Borromean windows of AAABC and its parts, in Yukawa wells

Particles move in the three-dimensional continuum at zero total momentum, with H = Σkᵢpᵢ² + gΣxᵢⱼ v(rᵢⱼ), p = −i∇ and v(r) = −exp(−r)/r. Here k = ħ²/2m is 1/2 for A, 1 for B and 1 for C, and x is 0.33 for AA, 1 for AB, 0.7 for AC and 0.67 for BC. Like particles are bosons. For AAA, AAB, AAC, ABC, AAAB, AAAC, AABC and AAABC, numbered as written, bound the critical g above which H has negative spectrum. Which can be bound while none of their parts is?

Bounds are rounded outwards (lower ones down, upper ones up), which can only narrow a proved window. The table's ratios come from the printed bounds, and are also rounded outwards.

Counting nodes at zero energy shows that p² + gv first binds at g₀ ∈ [1.6798, 1.6799]. So a pair binds at g₀(kᵢ + kⱼ)/x, which is in [5.090, 5.091] for AA, [2.519, 2.520] for AB, [3.599, 3.600] for AC and [5.014, 5.015] for BC.
If the kinetic energy T is at least Σaᵢⱼpᵢⱼ², with each pᵢⱼ conjugate to rᵢⱼ, then H ≥ 0 for g ≤ g₀ min(a/x). The naive shares (kᵢ + kⱼ)/(number of bodies − 1) drop each pair's overall motion, and Hall and Post's (kᵢ + kⱼ)(mᵢ + mⱼ)/Σm do not. Better still, take a simplex with squared edges Dᵢⱼ, put (Dⱼₗ − Dᵢₗ)/2Dᵢⱼ of each spectator's pₗ into pᵢⱼ, match T whenever pᵢ = −pⱼ and the rest vanish, and tune D until a is nearly proportional to x. Shares and their equations are exact rationals, used unrounded, and decimals of a/x are rounded down. In the other direction, a trial state has negative energy above g = ⟨T⟩/⟨−Σxv⟩.

AAA. For AA, the naive a/x = 50/33 gives 2.545, and Hall and Post's 2.020 gives 3.393. A Gaussian with ⟨r²⟩ ≈ 4.05 has ⟨T⟩ ≤ 1.112 and ⟨Σxv⟩ ≤ −0.2030, so its energy is negative from g = 5.478.

AAB. For AA and AB, the naive a/x = (50/33, 3/4) gives 1.259, and Hall and Post's (80/33, 9/10) gives 1.511. Edges D₁₂ = 24 and D₁₃ = 23 give p₁₂ = (p₁ − p₂)/2 and p₁₃ = (p₁ − p₃)/2 − (1/46)p₂. Matching needs
a₁₂ + 0.5444 a₁₃ ≈ 1
(1/4) a₁₂ + 1.2287 a₁₃ ≈ 1.5
so T ≈ 0.3772 p₁₂² + 1.144 (p₁₃² + p₂₃²). Now a/x ≥ (1.142, 1.144), and nothing binds up to 1.918. A Gaussian with ⟨r²⟩ ≈ (4.19, 4.02) has ⟨T⟩ ≤ 1.482 and ⟨Σxv⟩ ≤ −0.4778, so its energy is negative from g = 3.102.

AAC. For AA and AC, the naive a/x = (50/33, 15/14) gives 1.799, and Hall and Post's (80/33, 9/7) gives 2.159. Edges D₁₂ = 20 and D₁₃ = 21 give p₁₂ = (p₁ − p₂)/2 and p₁₃ = (p₁ − p₃)/2 + (1/42)p₂. Matching needs
a₁₂ + 0.4535 a₁₃ ≈ 1
(1/4) a₁₂ + 1.2744 a₁₃ ≈ 1.5
so T ≈ 0.5117 p₁₂² + 1.077 (p₁₃² + p₂₃²). Now a/x ≥ (1.550, 1.538), and nothing binds up to 2.583. A Gaussian with ⟨r²⟩ ≈ (3.91, 4.08) has ⟨T⟩ ≤ 1.482 and ⟨Σxv⟩ ≤ −0.3547, so its energy is negative from g = 4.179.

ABC. For AB, AC and BC, the naive a/x = (3/4, 15/14, 1.492) gives 1.259, and Hall and Post's (9/8, 45/28, 1.492) gives 1.889. Edges D₁₂ = 29, D₁₃ = 45 and D₂₃ = 53 give p₁₂ = (p₁ − p₂)/2 + (4/29)p₃, p₁₃ = (p₁ − p₃)/2 + (4/15)p₂ and p₂₃ = (p₂ − p₃)/2 + (8/53)p₁. Matching needs
a₁₂ + 0.0544 a₁₃ + 0.1218 a₂₃ ≈ 1.5
0.1311 a₁₂ + a₁₃ + 0.4237 a₂₃ ≈ 1.5
0.4070 a₁₂ + 0.5878 a₁₃ + a₂₃ ≈ 2
so T ≈ 1.339 p₁₂² + 0.9427 p₁₃² + 0.9010 p₂₃². Now a/x ≥ (1.338, 1.346, 1.344), and nothing binds up to 2.247. A Gaussian with ⟨r²⟩ ≈ (3.31, 4.66, 5.56) has ⟨T⟩ ≤ 1.731 and ⟨Σxv⟩ ≤ −0.4735, so its energy is negative from g = 3.656.

AAAB. For AA and AB, the naive a/x = (1.010, 1/2) gives 0.839, and Hall and Post's (1.731, 9/14) gives 1.079. Edges D₁₂ = 16 and D₁₄ = 15 give p₁₂ = (p₁ − p₂)/2 and p₁₄ = (p₁ − p₄)/2 − (1/30)(p₂ + p₃). Matching needs
(3/2) a₁₂ + (128/225) a₁₄ = 1
(1/2) a₁₂ + (323/225) a₁₄ = 3/2
so T = (262/841) (p₁₂² + p₁₃² + p₂₃²) + (1575/1682) (p₁₄² + p₂₄² + p₃₄²). Now a/x ≥ (0.9440, 0.9363), and nothing binds up to 1.572. A Gaussian with ⟨r²⟩ ≈ (4.25, 3.99) has ⟨T⟩ ≤ 2.081 and ⟨Σxv⟩ ≤ −0.8180, so its energy is negative from g = 2.545.

AAAC. For AA and AC, the naive a/x = (1.010, 5/7) gives 1.199, and Hall and Post's (1.731, 45/49) gives 1.542. Edges D₁₂ = 30 and D₁₄ = 31 give p₁₂ = (p₁ − p₂)/2 and p₁₄ = (p₁ − p₄)/2 + (1/62)(p₂ + p₃). Matching needs
(3/2) a₁₂ + (450/961) a₁₄ = 1
(1/2) a₁₂ + (1473/961) a₁₄ = 3/2
so T = (76/189) (p₁₂² + p₁₃² + p₂₃²) + (961/1134) (p₁₄² + p₂₄² + p₃₄²). Now a/x ≥ (1.218, 1.210), and nothing binds up to 2.032. A Gaussian with ⟨r²⟩ ≈ (3.97, 4.09) has ⟨T⟩ ≤ 2.084 and ⟨Σxv⟩ ≤ −0.6337, so its energy is negative from g = 3.289.

AABC. For AA, AB, AC and BC, the naive a/x = (1.010, 1/2, 5/7, 0.9950) gives 0.839, and Hall and Post's (2.020, 3/4, 15/14, 0.9950) gives 1.259. Edges D₁₂ = 62, D₁₃ = 63, D₁₄ = 85 and D₃₄ = 95 give p₁₂ = (p₁ − p₂)/2, p₁₃ = (p₁ − p₃)/2 + (1/126)p₂ + (5/63)p₄, p₁₄ = (p₁ − p₄)/2 + (23/170)p₂ + (16/85)p₃ and p₃₄ = (p₃ − p₄)/2 + (11/95)(p₁ + p₂). Matching needs
a₁₂ + 0.4843 a₁₃ + 0.2660 a₁₄ ≈ 1
(1/4) a₁₂ + 1.2580 a₁₃ + (1/10) a₁₄ + 0.1476 a₃₄ ≈ 1.5
(1/4) a₁₂ + 0.1820 a₁₃ + 1.4036 a₁₄ + 0.3792 a₃₄ ≈ 1.5
0.6713 a₁₃ + 0.9473 a₁₄ + a₃₄ ≈ 2
so T ≈ 0.3339 p₁₂² + 0.9916 (p₁₃² + p₂₃²) + 0.6990 (p₁₄² + p₂₄²) + 0.6721 p₃₄². Now a/x ≥ (1.011, 0.9915, 0.9986, 1.003), and nothing binds up to 1.665. A Gaussian with ⟨r²⟩ ≈ (3.54, 3.60, 4.67, 5.24) has ⟨T⟩ ≤ 2.413 and ⟨Σxv⟩ ≤ −0.8914, so its energy is negative from g = 2.707.

AAABC. For AA, AB, AC and BC, the naive a/x = (25/33, 3/8, 15/28, 0.7462) gives 0.629, and Hall and Post's (50/33, 9/16, 0.8035, 0.7462) gives 0.944. Edges D₁₂ = 65, D₁₄ = 64, D₁₅ = 83 and D₄₅ = 89 give p₁₂ = (p₁ − p₂)/2, p₁₄ = (p₁ − p₄)/2 − (1/128)(p₂ + p₃) + (3/64)p₅, p₁₅ = (p₁ − p₅)/2 + (9/83)(p₂ + p₃) + (25/166)p₄ and p₄₅ = (p₄ − p₅)/2 + (19/178)(p₁ + p₂ + p₃). Matching needs
(3/2) a₁₂ + 0.5157 a₁₄ + 0.3066 a₁₅ ≈ 1
(1/2) a₁₂ + 1.4845 a₁₄ + 0.1256 a₁₅ + 0.1547 a₄₅ ≈ 1.5
(1/2) a₁₂ + 0.2113 a₁₄ + 1.7404 a₁₅ + 0.3681 a₄₅ ≈ 1.5
0.8972 a₁₄ + 1.2699 a₁₅ + a₄₅ ≈ 2
so T ≈ 0.2701 (p₁₂² + p₁₃² + p₂₃²) + 0.8144 (p₁₄² + p₂₄² + p₃₄²) + 0.5700 (p₁₅² + p₂₅² + p₃₅²) + 0.5455 p₄₅². Now a/x ≥ (0.8185, 0.8143, 0.8143, 0.8141), and nothing binds up to 1.367. A Gaussian with ⟨r²⟩ ≈ (3.75, 3.71, 4.65, 5.00) has ⟨T⟩ ≤ 3.044 and ⟨Σxv⟩ ≤ −1.376, so its energy is negative from g = 2.213.

Sums of correlated Gaussians (their number and time in brackets) give upper bounds. A cluster also has negative spectrum once any part of it does, which gives the better upper bound 2.520 for ABC (from AB). The last column is the critical g relative to the g at which one of the cluster's pairs first binds, so it is at most 1.
cluster | critical g ≥ | ≤, small basis | ≤, large basis | ratio
AAA | 3.393 | 4.139 (8, 0.4 s) | 4.122 (32, 5.0 s) | [0.666, 0.810]
AAB | 1.918 | 2.320 (8, 0.2 s) | 2.290 (32, 1.9 s) | [0.761, 0.910]
AAC | 2.583 | 3.171 (8, 0.2 s) | 3.127 (32, 2.1 s) | [0.717, 0.869]
ABC | 2.247 | 2.589 (8, 0.2 s) | 2.531 (32, 0.9 s) | [0.891, 1.000]
AAAB | 1.572 | 2.056 (6, 0.4 s) | 2.024 (28, 8.4 s) | [0.623, 0.804]
AAAC | 2.032 | 2.697 (6, 0.4 s) | 2.654 (28, 7.8 s) | [0.564, 0.738]
AABC | 1.665 | 2.203 (10, 0.4 s) | 2.157 (48, 8.0 s) | [0.660, 0.857]
AAABC | 1.367 | 1.891 (6, 0.6 s) | 1.848 (28, 16 s) | [0.542, 0.734]
AAA is bound with no bound part for 4.122 < g ≤ 5.090. AAB is bound with no bound part for 2.290 < g ≤ 2.519. AAC is bound with no bound part for 3.127 < g ≤ 3.599. For ABC no window below the pair's 2.519 is proved. AAAB has negative spectrum before any pair does, but AAB is only excluded up to 1.918, so which of them binds first is undecided. AAAC has negative spectrum before any pair does, but AAC is only excluded up to 2.583, so which of them binds first is undecided. AABC has negative spectrum before any pair does, but AAB is only excluded up to 1.918, so which of them binds first is undecided. AAABC has negative spectrum before any pair does, but AAAB is only excluded up to 1.572, so which of them binds first is undecided.